Two-orbital bosons with pair exchange on the square lattice with diagonals at filling 1

Each site of the infinite square lattice with diagonals (both diagonals of every square are bonds) holds any number of bosons a and b, with n = n_a + n_b. A site has 4 side bonds and 4 diagonal bonds.
H = −Σ_side K_ij − ½ Σ_diagonal K_ij + Σ u_i, with K_ij = a_i†a_j + b_i†b_j + h.c. and u = 3.6n(n − 1) − 0.6(a†² + b†²)(a² + b²).
Bound e, the lowest energy per site at mean density ⟨n⟩ = 1.

Bounds and percentage ranges are rounded outwards (lower ends down, upper ends up). Gaps and other percentages come from the printed numbers.

Anderson's bound writes H as a sum of overlapping cluster Hamiltonians h, each at least its lowest level. A chemical potential handles the density: replacing u by v = u + n shifts e by 1. Each h conserves N = Σ n, so small N can be diagonalized (levels at or near the minimum are rounded down, to certified floors). For the tail of large N, h is bounded by a sum of one-site floors, since ±K_ij ≤ n_i + n_j, and (a†² + b†²)(a² + b²) ≤ n² gives u ≥ −3.6n + 3n².
A side bond has h = −K₁₂ + (1/6)(v₁ + v₂). On |b, b⟩, |a, b⟩, |a, a⟩, |b², 0⟩, |ab, 0⟩, |a², 0⟩ (symmetrized) it is [1/3, 0, 0, −2, 0, 0; 0, 1/3, 0, 0, −2, 0; 0, 0, 1/3, 0, 0, −2; −2, 0, 0, 4/3, 0, −0.2; 0, −2, 0, 0, 23/15, 0; 0, 0, −2, −0.2, 0, 4/3]. For N = 0…4 the lowest levels are 0, −0.833, −1.3063, −1.237, −0.774. For whole n the floor is 0.5n² − (43/30)n ≥ n − 43/15 on each end, so h ≥ N − 86/15, which is at least −0.7334 from N = 5 on.
A diagonal bond has 1/2 times the h of a side bond.
So e ≥ −1 + 2 × (−1.3063) + 2 × (−0.6532) ≥ −4.919.

Trial states bound e from above. The best Gutzwiller product of one-site states that was found has probabilities P(0), P(1), … ≈ 0.264, 0.504, 0.203, 0.028, 0.001, <0.001, … with a condensate amplitude of 0.96. From its unrounded amplitudes, on-site energy 1.728 and hopping −5.517 give e ≤ −3.789. Products of clusters of 2 sites, holding 1/4 of the side bonds, give −3.797.

In the table, a cluster's bonds first have equal weights within a class, each with its share of its ends. Then each u, n and bond gets its own weight. The chemical potential is optimized for every entry. Sectors up to the listed N are certified one by one, on symmetric states, which hold the lowest level by Perron–Frobenius. A 4-clique is four mutually bonded sites, and also counts as two triangles on one bond. Gaps from the reweighted bounds to −3.797 are relative to T = 5.52, the size of the hopping energy in the cluster product.
clusters | sites | N ≤ | states in the largest sector | e ≥ (equal) | e ≥ (reweighted) | gap | seconds
bonds | 2, 2 | 18 | 670 | −4.919 | −4.919 | 20% | 0.6
pairs of adjacent bonds of one class | 3, 3 | 8 | 671 | −4.465 | −4.453 | 12% | 0.4
triangles | 3 | 8 | 671 | −4.450 | −4.450 | 12% | 0.2
4-cliques | 4 | 10 | 2718 | −4.304 | −4.304 | 9.2% | 0.3
two triangles on one bond | 4, 4, 4 | 10 | 10256 | −4.308 | −4.304 | 9.2% | 3

At the optimum the 4-site cluster has N = 4, and P(n) ≈ 0.237, 0.543, 0.203, 0.017, <0.001, …, against 0.263, 0.505, 0.203, 0.027, 0.002, <0.001, … in the cluster product. Thus −4.304 ≤ e ≤ −3.797, and the Gutzwiller bound is too high by 0.14% to 9.4% of T.

With the hopping scaled by s, using reweighted 4-cliques:
s | e ≥ | Gutzwiller e ≤
1/4 | −0.423 | −0.153
1/2 | −1.558 | −1.170
3/4 | −2.898 | −2.436
5/4 | −5.741 | −5.186
3/2 | −7.196 | −6.609
2 | −10.134 | −9.500
As e is concave in s, the true hopping energy at s = 1 is at least (−10.134 + 3.797)/1 = −6.337 and at most (−3.797 + 0.423)/0.75 < −4.498.